Weighted clusters for the mixed-spin (1/2, 1) Heisenberg model on a partly triangle-decorated deltoidal trihexagonal lattice, J = (0.5, 1, 0.8, 0.5)

Spins 1/2 (A, B and C sites) and 1 (D sites) sit on the infinite deltoidal trihexagonal lattice with an extra site joined to both ends of each bond of one kind. Its 2D cell has twelve sites (A, B1 to B3, C1, C2, D1 to D6), and B1(1,−1) is B1 shifted by (1,−1) cells. Each cell's 24 bonds form four symmetry classes:
class 1, J₁ = 0.5: A–B1, A–B1(1,−1), A–B2, A–B2(1,0), A–B3, A–B3(0,−1) (original bonds, making a connected net)
class 2, J₂ = 1: B1–D1, B1–D2(−1,1), B2–D5, B2–D6, B3–D3, B3–D4(0,1) (making three-site paths)
class 3, J₃ = 0.8: A–D1, A–D2, A–D3, A–D4, A–D5, A–D6(1,0) (making six-arm stars)
class 4, J₄ = 0.5: B1–C1, B1–C2, B2–C1, B2–C2(0,−1), B3–C1(1,0), B3–C2 (original bonds, making a connected net)
H = Σ J Sᵢ·Sⱼ counts each bond once, with ħ = 1. Bound the ground-state energy per site, e.

Bounds are rounded outwards (lower ones down, upper ones up). Unless stated otherwise, gaps and percentages come from the printed numbers.

Let c₁, c₂, c₃, c₄ be the means of ⟨S·S⟩ over each class. Then e = 0.25 c₁ + 0.5 c₂ + 0.4 c₃ + 0.25 c₄. Adding angular momenta shows 2c₁ + 2c₂ ≥ −2 on a four-arm star (B1, A, A(−1,1), D1, D2(−1,1)), 2c₂ + 2c₄ ≥ −2 on a four-arm star (B1, C1, C2, D1, D2(−1,1)) and 6c₃ ≥ −7/2 on a six-arm star (A, D1, D2, D3, D4, D5, D6(1,0)). Multiplying by 0.125, 0.125 and 1/15 and summing gives e ≥ −0.7334.

Any state bounds e from above. These repeat a unit along the given cell vectors, perhaps with commuting or disjoint gates on top, so that interval arithmetic can evaluate them on the infinite lattice.
optimized unit | repeated by | e ≤
twelve unentangled spins | (1,0) (0,1) | −0.45 + 10⁻⁶
twelve spins with 24 commuting gates exp(−iθSᶻSᶻ), one a bond, in local axes | (1,0) (0,1) | −0.5930
one 12-site cluster | (1,0) (0,1) | −0.5823
two 12-site clusters joined by six 3-site gates | (1,0) (1,−2) | −0.5964

For Anderson's cluster bound, spread one cell's total couplings, 3 for c₁, 6 for c₂, 4.8 for c₃ and 3 for c₄, over the matching terms in a cluster, to make an operator W. Averaged over its symmetry copies, ⟨W⟩ = 12e in the ground state, so e ≥ λ/12 for its lowest eigenvalue λ. The weights can be tuned, and other terms added with weights that cancel over equivalent places, since neither changes that average. These are six of 49 clusters tried with tuned weights, each the best trade-off of bound and simplicity in its size range, except V, picked as a weaker contrast:
I, a class-4 bond with four of its seven neighbours: B1, C1, D1, D2(−1,1), A, A(−1,1)
II, a class-2 bond with four of its five neighbours and one further site: B1, D1, A, D2(−1,1), D2, C1, C2
III, a class-2 bond with its five neighbours and two further sites: B1, D1, A, D2(−1,1), A(−1,1), D2, C1, C2, B1(1,−1)
IV, B1 with its six neighbours and four further sites: B1, D1, D2(−1,1), A, A(−1,1), C1, C2, D2, D1(−1,1), B1(1,−1), B1(−1,1)
V, B1 with its six neighbours and four further sites: B1, D1, D2(−1,1), A, A(−1,1), C1, C2, B2, B3, B2(0,1), B3(−1,0)
VI, a class-2 bond with its five neighbours and six further sites: B1, D1, A, D2(−1,1), A(−1,1), D2, C1, C2, B1(1,−1), B2, B3, B2(0,1), B3(−1,0)

The table has certified lower bounds on e, with the number of free weights in brackets. The gap is from a row's best bound to the best trial state's energy, relative to that energy's magnitude, 0.5964.
cluster | sites | bonds by class | equal weights | tuned weights | added pair terms | added four-site terms | gap | seconds
I | 6 | 2+2+2+1 | −0.7534 | none free | none free | none free | 26% | <0.1
II | 7 | 1+2+2+2 | −0.6803 | −0.6720 (2) | −0.6670 (3) | −0.6669 (6) | 12% | 0.1
III | 9 | 3+3+3+2 | −0.7306 | −0.6629 (6) | −0.6618 (10) | −0.6615 (44) | 11% | 0.8
IV | 11 | 4+4+4+2 | −0.7312 | −0.6622 (3) | −0.6615 (4) | −0.6614 (10) | 11% | 1
V | 11 | 6+2+2+6 | −0.8240 | −0.7264 (2) | −0.7263 (3) | −0.7263 (9) | 22% | 0.8
VI | 13 | 7+3+3+6 | −0.7976 | −0.6627 (10) | −0.6617 (22) | not run | 11% | 14
On IV, tuned weights close 51% of the gap from −0.7312, added pair terms 0.52% and added four-site terms 0.074%. The 9 sites of III beat the 11 of V by 0.0648.

Number the sites of III from 1 to 9. Each row's terms share its weight evenly.
for | terms | equal weight | mean in a ground state of that W | tuned weight
c₁ | 1–3 | 1 | 0.140 | 0.73
c₁ | 1–5 | 1 | 0.181 | 1.45
c₁ | 3–9 | 1 | 0.191 | 0.82
c₂ | 1–2 | 2 | −0.654 | 2.89
c₂ | 1–4 | 2 | −0.609 | 2.83
c₂ | 6–9 | 2 | −0.998 | 0.28
c₃ | 2–3 | 1.6 | −0.686 | 2.29
c₃ | 3–6 | 1.6 | −0.718 | 1.99
c₃ | 4–5 | 1.6 | −0.989 | 0.52
c₄ | 1–7, 1–8 | 3 | −0.309 | 3
Equal weights let c₂ be −0.998 on 6–9 but −0.609 on the equivalent 1–4. Tuning gives these two terms the weights 0.28 and 2.8, and both means become −0.695 in a mixture of the tuned W's lowest states. For total Sᶻ = 0, 1, 2, 3, 4, W's lowest levels are −7.9539, −7.9539, −7.9539, −7.9522, −7.9522, and no other sector goes below the least of them. With these rounded weights, interval Cholesky factorization proves W ≥ −7.9540, so e ≥ −0.6629.

That optimum still tells apart operators that the lattice makes equivalent. Added terms equalize the sets (a), (b) and (c) in turn, each the best of up to four tried, using three of the four further free weights.
set | added terms | mean just before its turn | weight
(a) | S·S on 1–6 | −0.319 | 0.271
(a) | S·S on 2–9 | −0.373 | −0.271
(b) | S·S on 2–5 | −0.309 | −0.218
(b) | S·S on 3–4 | −0.278 | 0.218
(c) | S·S on 3–7, 3–8 | −0.148 | 0.202
(c) | S·S on 5–7, 5–8 | −0.189 | −0.202
The ten earlier weights are now 2.5, 0.549, −0.049, 3.1, 2.707, 0.193, 2.479, 1.889, 0.432, 3. With this rounding, W ≥ −7.9411, so e ≥ −0.6618, a gain of 0.0011. With unrounded weights, the three steps bring 54%, 15% and 32% of the gain (101% in all, owing to rounding).

The best lower bound is the table's entry for IV with added four-site terms, whose certificate isn't printed. So −0.6614 ≤ e ≤ −0.5964, which is 0.1464 to 0.2114 below the unentangled state's −0.45.
uncertified mean | optimum of cluster IV | best trial state | difference × coefficient in e
c₁ | 0.1652 | 0.1636 | −0.0004
c₂ | −0.6898 | −0.7207 | −0.0155
c₃ | −0.7306 | −0.5383 | 0.0769
c₄ | −0.2621 | −0.2469 | 0.0038
The last column adds up to 0.0648, which differs from cluster IV's gap of 0.0650 owing to rounding.

Retuning cluster IV, without added terms, at other values of J₁ gives these bounds, beside its uncertified means:
J₁ | e ≥ | c₁ | c₂ | c₃ | c₄
−0.1 | −0.7178 | 0.20 | −0.70 | −0.73 | −0.26
0.1 | −0.6984 | 0.19 | −0.70 | −0.73 | −0.26
0.3 | −0.6798 | 0.18 | −0.70 | −0.73 | −0.26
0.7 | −0.6461 | 0.15 | −0.68 | −0.73 | −0.26
0.9 | −0.6317 | 0.13 | −0.67 | −0.72 | −0.27
1.3 | −0.6113 | 0.06 | −0.62 | −0.68 | −0.28
Used as a trial state at another J₁, the original ground state has energy e + (0.5 c₁)(J₁ − 0.5), which can't be below that row's bound. Since e ≤ −0.5964, J₁ = 1.3 gives c₁ ≥ (−0.6113 + 0.5964)/0.4 ≥ −0.038.